Conditions for an energy difference from 2-RDM bounds: 5 electrons in 6 orbitals of FeCl

FeCl. It lies along z. We keep 5 electrons in 6 localized ROHF/def2-TZVP orbitals of the doublet, and freeze the other 38. Filled in the mean field: 1 = d(Fe), 2 = dxy(Fe). Half filled: 3 = dyz(Fe). Empty: 4 = s(Fe), 5 = outer dxy(Fe), 6 = outer d(Fe). Outer orbitals lie beyond the valence shells.

H = Σ h_pq E_pq + ½ Σ (pq|rs)(E_pq E_rs − δ_qr E_ps), where E_pq = a_p†a_q + b_p†b_q, and a and b annihilate up and down electrons. Our bounds are for this finite model, defined by these rounded integrals, with h_pq = h_qp, (pq|rs) = (qp|rs) = (rs|pq) and all others zero. All energies are in millihartree.
h11 = −3557, h22 = −3467, h33 = −3544, h44 = −1655, h55 = −1573, h66 = −1633, h14 = −285, h16 = 759, h25 = 797, h46 = 95
(11|11) = 829, (11|22) = 762, (11|33) = 787, (11|44) = 352, (11|55) = 463, (11|66) = 499, (22|22) = 827, (22|33) = 779, (22|44) = 349, (22|55) = 489, (22|66) = 467, (33|33) = 858, (33|44) = 352, (33|55) = 469, (33|66) = 484, (44|44) = 268, (44|55) = 285, (44|66) = 300, (55|55) = 360, (55|66) = 335, (66|66) = 400
(12|12) = 35, (13|13) = 28, (14|14) = 20, (15|15) = 11, (16|16) = 110, (23|23) = 32, (24|24) = 8, (25|25) = 115, (26|26) = 9, (34|34) = 8, (35|35) = 9, (36|36) = 10, (45|45) = 21, (46|46) = 38, (56|56) = 11
(11|14) = 80, (11|16) = −209, (11|25) = −195, (11|46) = −34, (22|14) = 66, (22|16) = −184, (22|25) = −218, (22|46) = −41, (33|14) = 77, (33|16) = −197, (33|25) = −204, (33|46) = −27, (44|14) = 15, (44|16) = −23, (44|25) = −29, (44|46) = 1, (55|14) = 24, (55|16) = −77, (55|25) = −85, (55|46) = −26, (66|14) = 42, (66|16) = −77, (66|25) = −83, (66|46) = 15
(12|15) = −9, (12|24) = 2, (12|26) = −10, (12|45) = −14, (12|56) = 14, (13|34) = 5, (13|36) = −10, (14|16) = −31, (14|25) = −35, (14|46) = 8, (15|24) = −8, (15|26) = 9, (15|45) = −4, (16|25) = 92, (16|46) = 22, (23|35) = −11, (24|26) = −6, (24|45) = 7, (24|56) = −2, (25|46) = 13, (26|45) = −1, (26|56) = −2, (34|36) = 3, (45|56) = −12

Let Δ be the energy of the lowest triplet with 4 electrons less that of the lowest doublet with 5, which is an ionization energy within these orbitals. The difference of two lower bounds only estimates Δ. A rigorous window takes each lower bound against the other state's upper bound, so its width is the sum of the two gaps. Which conditions narrow it? The variational 2-RDM (two-electron reduced density matrix) lower bound, or bootstrap, is a semidefinite program. Its unknowns are the one- and two-body moments (expectation values), and it minimizes ⟨H⟩ under conditions that the true state meets. The moments that it finds, the minimizer, need not be those of any state. They can be taken real, and averaged over spin rotations and the changes of orbitals' signs that leave H unchanged. For an open shell, averaging over rotations makes the program smaller but the bound weaker. We start with the sum rules ⟨N⟩ = 5, ⟨E_pq N⟩ = 5⟨E_pq⟩ and ⟨S²⟩ = ¾ for the doublet, or ⟨N⟩ = 4, ⟨E_pq N⟩ = 4⟨E_pq⟩ and ⟨S²⟩ = 2 for the triplet, and with ⟨O†O⟩ ≥ 0 for every O that removes two electrons (the P condition), adds two (Q) or moves one (G). At each step we try further conditions, going on to larger ones, up to a limit, if none gains much. We shortlist them by their results, and from that list keep for both states the cheapest that narrows the window at least three quarters as much as the best. Where a cost differs between the states we give the larger.

For orbital 1, say, α1 = a1†a1, β1 = b1†b1, α1′ = 1 − α1, n1 = E11, m1 = 2 − n1, q1 = n1 − 1, S1 is its spin, and z1, s1 and d1 project on zero, single and double occupation. Numbers are computed in floating point unless they are called proved. Proved bounds are rounded outwards. Unproved energies and gains can be off by 1 in their last digit, as we round them so that they add up. Working uses the printed numbers, an expectation value given without working uses the unrounded moments, and a 0 may be a small number rounded.

The upper bounds come from trial states. Their main configurations are given as the number of electrons in each orbital, with their weights rounded down.
With 5 electrons, the lowest doublet eigenvector is at −9922.519, with 221000 97.2%, 111011 0.79%, 121100 0.44%, 201020 0.42%, 021002 0.31%, 111110 0.29%.
With 4 electrons, the lowest triplet eigenvector is at −9612.178, with 211000 92.6%, 111001 3.0%, 201010 2.8%, 111100 1.3%, 011002 0.02%.
They put Δ at 310.341.

Step 1. P, Q and G leave gaps of 2.360 and 1.081. So the difference of the two lower bounds has an error of +1.279, and the window on Δ has width 3.441.

We look at the doublet. We show a few of the moments, rounded, in units of 10⁻⁴. We mostly pick ones that differ a lot from the trial state's, or that a test below depends on.
moment | meaning | trial state | minimizer
d5 | outer dxy(Fe) doubly occupied | 46 | 56
z1 | d(Fe) empty | 56 | 76
m2n5 | holes in dxy(Fe) times electrons in outer dxy(Fe) | 305 | 373
S1·S3 | spin correlation of d(Fe) and dyz(Fe) | 15 | 49
S3·S4 | spin correlation of dyz(Fe) and s(Fe) | −31 | −77
E52 | an electron from dxy(Fe) to outer dxy(Fe) | 206 | 224
E52² | a pair from dxy(Fe) to outer dxy(Fe) | −1287 | −1431
Against the trial state, the minimizer changes the terms of H that move no electrons by +3.67. Among the others, it saves most on moving a pair from dxy(Fe) to outer dxy(Fe) (−1.65), then an electron from dxy(Fe) to outer dxy(Fe) (−1.49), then a pair from d(Fe) to outer d(Fe) (−1.40).

To find the numbered tests, we scan thousands of simple inequalities at the minimizer, and pick a few that it breaks, favouring short ones with a large estimated gain.

(1) X = m2 − n5, or 2 less the electrons in dxy(Fe) and outer dxy(Fe), takes integer values, so X² ≥ X.
⟨X⟩ = ⟨m2 − n5⟩ = 281 − 238 = 43
⟨X²⟩ = ⟨m2 + n5 + 2 z2 + 2 d5 − 2 m2n5⟩ = 281 + 238 + 2(66) + 2(56) − 2(373) = 17
⟨½X(X − 1)⟩ = ½(17) − ½(43) = −13, which is impossible. The trial state gives 4. Mixing in 13/17 ≈ 76% of the trial state would repair it, so alone it can close at most that much of the gap.

(2) The spin of dyz(Fe) can couple to d(Fe) only while that holds one electron, and S1·S3 is −¾ in a singlet and ¼ in a triplet. So S1·S3 ≤ ¼ s1.
⟨¼ s1 − S1·S3⟩ = ¼(164) − 49 = −8, which is impossible. The trial state gives 25.6.

We look at the triplet.
moment | meaning | trial state | minimizer
d6 | outer d(Fe) doubly occupied | 4 | 5
m1n6 | holes in d(Fe) times electrons in outer d(Fe) | 325 | 340
S1·S3 | spin correlation of d(Fe) and dyz(Fe) | −31 | −60
S3·S6 | spin correlation of dyz(Fe) and outer d(Fe) | 20 | 49
E61E52 | electrons from d(Fe) to outer d(Fe) and from dxy(Fe) to outer dxy(Fe) | −53 | −166
Against the trial state, the minimizer changes the terms of H that move no electrons by +0.70. Among the others, it saves most on moving two electrons from d(Fe) and dxy(Fe) to outer dxy(Fe) and outer d(Fe) (−2.07).

(3) X = m1 − n6, or 2 less the electrons in d(Fe) and outer d(Fe), takes integer values, so X² ≥ X.
⟨X⟩ = ⟨m1 − n6⟩ = 480 − 318 = 162
⟨X²⟩ = ⟨m1 + n6 + 2 z1 + 2 d6 − 2 m1n6⟩ = 480 + 318 + 2(8) + 2(5) − 2(340) = 144
⟨½X(X − 1)⟩ = ½(144) − ½(162) = −9, which is impossible. The trial state gives 0.8.

Erdahl's T1 condition is ⟨O†O + OO†⟩ ≥ 0 for any sum O of products of three annihilators. The three-body terms cancel. T2 is like T1, but for products of a creator followed by two annihilators. T2′ extends T2 by letting each of its two squares add its own single annihilators, on any of the same orbitals, to O. Braces limit O to some orbitals. Three sets in braces give the orbitals for each of O's three factors. Doublet or quartet limits O to that spin. We can ask that a few orbitals have a positive reduced density matrix, with only the electron numbers and spins that the other orbitals can complete. Its higher moments are new unknowns, shared with any other condition on those orbitals.
A condition's cost is its number of Lagrange multipliers: one for an equation or inequality, and r(r + 1)/2 for each spin block with r rows, which makes 2034 for P, Q and G. Its gain is the rise in the bound when we add it and solve again.
To search for good orbitals for a type of condition, we estimate the gains of many choices for one state, solve with up to three of the most promising, and list the best for that state. Other candidates may just take the orbitals of a numbered test. In all we solve with 14 conditions, and list 9.
condition | cost | doublet's gain | triplet's gain | error | width
(1) alone | 1 | 0.028 | 0.013 | +1.264 | 3.400
density matrix of {2,5} | 15 | 0.028 | 0.013 | +1.264 | 3.400
density matrix of {1,3} | 15 | 0.012 | 0.032 | +1.299 | 3.397
density matrix of {1,6} | 15 | 0.000 | 0.051 | +1.330 | 3.390
T2′ on {1}†{3}{3} | 15 | 0.000 | 0.006 | +1.285 | 3.435
(2) for every choice of orbitals | 30 | 0.012 | 0.000 | +1.267 | 3.429
quartet T2 on {2,3,5} | 45 | 0.008 | 0.000 | +1.271 | 3.433
doublet T1 on {3}{1,6}{1,2,5,6} | 78 | 0.387 | 0.008 | +0.900 | 3.046
T1 on {3}{1,6}{1,2,5,6} | 93 | 0.387 | 0.008 | +0.900 | 3.046
We keep doublet T1 on {3}{1,6}{1,2,5,6}, and the gaps become 1.973 and 1.073.

Step 2. The doublet has the larger gap. The unit is now 10⁻⁵.
moment | meaning | trial state | minimizer
m2n5 | holes in dxy(Fe) times electrons in outer dxy(Fe) | 3047 | 3634
S3·S5 | spin correlation of dyz(Fe) and outer dxy(Fe) | −100 | −462
S3·S6 | spin correlation of dyz(Fe) and outer d(Fe) | −41 | −400
E52 | an electron from dxy(Fe) to outer dxy(Fe) | 2065 | 2172
E21E65 | electrons from d(Fe) to dxy(Fe) and from outer dxy(Fe) to outer d(Fe) | −1628 | −1888

The negative eigenvalues of the whole T1 matrix, over spin orbitals, add up to −2650 in those units, with most weight on products of the orbitals 136 (13%), 334 (12%), 225 (10%) and 135 (10%). Those of T2 add up to −6961, led by 1†13 (8%), 3†16 (8%), 5†25 (5%) and 1†23 (5%).

(4) X = α2′ + β2′ + α6 − α5 − β5 takes integer values, so X(X − 1) ≥ 0.
⟨½X(X − 1)⟩ = ⟨α5 + β5 + α2′β2′ − α2′α5 − β2′α5 − α2′β5 − β2′β5 + α2′α6 + β2′α6 + α5β5 − α5α6 − β5α6⟩ = 1169 + 1169 + 589 − 1165 − 652 − 652 − 1165 + 217 + 244 + 551 − 180 − 234 = −109, which is impossible. The trial state gives 55. So alone it can close at most 109/164 ≈ 66% of the gap.

(5) This tests the amplitude for moving two electrons from d(Fe) and outer dxy(Fe) to dxy(Fe) and outer d(Fe) with the T2 operators u = b6†a2a6, v = b6†a1a5 and w = b5†a2a5, writing (u,v) for ⟨u†v + vu†⟩.
(u,u) = ⟨α2α6β6′ + α2′α6′β6⟩ = ⟨α6 − α2′α6 + α2′β6 − α6β6⟩ = 891 − 217 + 244 − 411 = 507
(v,v) = ⟨α1α5β6′ + α1′α5′β6⟩ = ⟨α5 − α1′α5 + α1′β6 − α5β6⟩ = 1169 − 284 + 527 − 234 = 1178
(w,w) = ⟨α2α5β5′ + α2′α5′β5⟩ = ⟨α5 − α2′α5 + α2′β5 − α5β5⟩ = 1169 − 1165 + 652 − 551 = 105
(u,v) = ⟨a2†a6†a5a1⟩ = −767
(u,w) = ⟨−a5†b6†b5a6⟩ = −54
(v,w) = ⟨−a2†b6†b5a1⟩ = 177
For O = 4u + 3v − 2w, (O,O) = 16(507) + 9(1178) + 4(105) + 24(−767) − 16(−54) − 12(177) = −534, which is impossible. The trial state gives 1173. So alone it can close at most 534/1707 ≈ 31% of the gap.

We solve with 37 conditions, and list 11. From a long list like this one we also drop some at random, but never the best of all for that state.
condition | cost | doublet's gain | triplet's gain | error | width
(5) alone | 1 | 0.031 | 0.000 | +0.869 | 3.015
(4) alone | 1 | 0.020 | 0.000 | +0.880 | 3.026
T1 on {3}{3}{4,6} | 3 | 0.099 | 0.007 | +0.808 | 2.940
(5) with any coefficients | 6 | 0.032 | 0.000 | +0.868 | 3.014
density matrix of {2,5,6} | 104 | 0.081 | 0.127 | +0.946 | 2.838
density matrix of {2,3,5} | 104 | 0.365 | 0.150 | +0.685 | 2.531
doublet T1 on {1,2}{1,2}{2,4,5,6} | 105 | 0.148 | 0.078 | +0.830 | 2.820
T2′ on {1,6}†{2}{2,5} | 108 | 0.000 | 0.038 | +0.938 | 3.008
density matrices of {1,3,6}, {1,4,6}, {2,3,5} and {2,4,5} | 416 | 0.743 | 0.382 | +0.539 | 1.921
T1 on {1,2,3,4,6} | 875 | 0.298 | 0.375 | +0.977 | 2.373
T1 on {1,2,3,5}{1,2,3,5}{2,3,4,5,6} | 1514 | 0.495 | 0.471 | +0.876 | 2.080
We keep the density matrices of {1,3,6}, {1,4,6}, {2,3,5} and {2,4,5}, and the gaps become 1.230 and 0.691.

Step 3. The doublet has the larger gap. The unit is now 10⁻⁴.
moment | meaning | trial state | minimizer
m2 | holes in dxy(Fe) | 220 | 258
q3 | excess electrons in dyz(Fe) | 0 | 24
s3 | dyz(Fe) singly occupied | 10000 | 9975
E52² | a pair from dxy(Fe) to outer dxy(Fe) | −1287 | −1356
E61² | a pair from d(Fe) to outer d(Fe) | −1112 | −1180

We solve with 16 conditions, and list 10.
condition | cost | doublet's gain | triplet's gain | error | width
quartet T1 | 210 | 0.003 | 0.000 | +0.536 | 1.918
quartet T2 on {1,2,5,6} | 300 | 0.016 | 0.058 | +0.581 | 1.847
density matrices of {1,2,3}, {1,2,4}, {1,2,5} and {1,2,6} | 416 | 0.141 | 0.306 | +0.704 | 1.474
doublet T1 on {1,2,4}{1,4,5}{1,2,4,6} | 496 | 0.066 | 0.140 | +0.613 | 1.715
density matrices of {1,2,4,6} and {1,3,4,6} | 1692 | 0.317 | 0.494 | +0.716 | 1.110
T2′ on {2,3,4,6}†{1,3}{1,2,6} | 1695 | 0.000 | 0.173 | +0.712 | 1.748
doublet T1 | 2485 | 0.280 | 0.495 | +0.754 | 1.146
all of T1 | 2695 | 0.296 | 0.495 | +0.738 | 1.130
quartet T2 | 4095 | 0.230 | 0.220 | +0.529 | 1.471
T2 on {1,4,5,6}†{1,2,3,4}{1,2,4,5,6} | 9346 | 0.184 | 0.223 | +0.578 | 1.514
We keep the density matrices of {1,2,4,6} and {1,3,4,6}, and the gaps become 0.913 and 0.197. The window is narrower, but the two errors cancel less well than before.

Step 4. The doublet has the larger gap. The unit is now 10⁻⁵.
moment | meaning | trial state | minimizer
d5 | outer dxy(Fe) doubly occupied | 457 | 512
q3 | excess electrons in dyz(Fe) | 0 | 177
s3 | dyz(Fe) singly occupied | 100000 | 99809
E12E54 | electrons from dxy(Fe) to d(Fe) and from s(Fe) to outer dxy(Fe) | 1242 | 1521
E51E62 | electrons from d(Fe) to outer dxy(Fe) and from dxy(Fe) to outer d(Fe) | 6645 | 5569

(6) This tests the amplitude for moving two electrons from dxy(Fe) and s(Fe) to d(Fe) and outer dxy(Fe) with the T2 operators u = b5†a2a5, v = b4†a1a5 and w = b6†a1a5.
(u,u) = ⟨α2α5β5′ + α2′α5′β5⟩ = ⟨α5 − α2′α5 + α2′β5 − α5β5⟩ = 1113 − 1086 + 539 − 512 = 54
(v,v) = ⟨α1β4′α5 + α1′β4α5′⟩ = ⟨α5 + α1′β4 − α1′α5 − β4α5⟩ = 1113 + 263 − 276 − 151 = 949
(w,w) = ⟨α1α5β6′ + α1′α5′β6⟩ = ⟨α5 − α1′α5 + α1′β6 − α5β6⟩ = 1113 − 276 + 461 − 277 = 1021
(u,v) = ⟨−a1†b5†b4a2⟩ = −213
(u,w) = ⟨−a2†b6†b5a1⟩ = 193
(v,w) = ⟨b6†b4α1′ − b6†b4α5⟩ = −288 − (−197) = −91
For O = 6u + v − w, (O,O) = 36(54) + 949 + 1021 + 12(−213) − 12(193) − 2(−91) = −776, which is impossible. The trial state gives 1488. So alone it can close at most 776/2264 ≈ 34% of the gap.

We solve with 7 conditions, and list 6.
condition | cost | doublet's gain | triplet's gain | error | width
(6) alone | 1 | 0.018 | 0.000 | +0.698 | 1.092
(6) with any coefficients | 6 | 0.020 | 0.000 | +0.696 | 1.090
density matrices of {1,2,3}, {1,2,5}, {1,3,5} and {1,4,5} | 416 | 0.083 | 0.094 | +0.727 | 0.933
T2′ on {1,2,4,5,6}†{1,2}{1,5,6} | 2470 | 0.080 | 0.080 | +0.716 | 0.950
doublet T1 | 2485 | 0.139 | 0.090 | +0.667 | 0.881
all of T1 | 2695 | 0.139 | 0.090 | +0.667 | 0.881
We keep the density matrices of {1,2,3}, {1,2,5}, {1,3,5} and {1,4,5}, and the gaps become 0.830 and 0.103.

In one more step we find no promising test that differs much from the earlier ones. We solve with 4 conditions, but the one that we would keep narrows the window by only 13%. We stop without it.

For comparison, P, Q and G would leave 1.323 and 0.374 with all of T1 at a cost of 2695, or 0.223 and 0.013 with all of T2′ at a cost of 30201.

For the member of the multiplet with Sz = S, which S₊ annihilates, instead of the average over rotations, P, Q and G alone would cost 5772 and leave an energy gap of 0.750 for the doublet and 0.006 for the triplet.

For the conditions that we kept, the Lagrange multipliers write H as a constant plus terms with nonnegative expectation values (a sum-of-squares certificate, too long to print). Rounding them and the trial states, checking in exact arithmetic and rounding the result outwards proves −9923.350 ≤ E(doublet) ≤ −9922.519 and −9612.282 ≤ E(triplet) ≤ −9612.178.
So 310.237 ≤ Δ ≤ 311.172.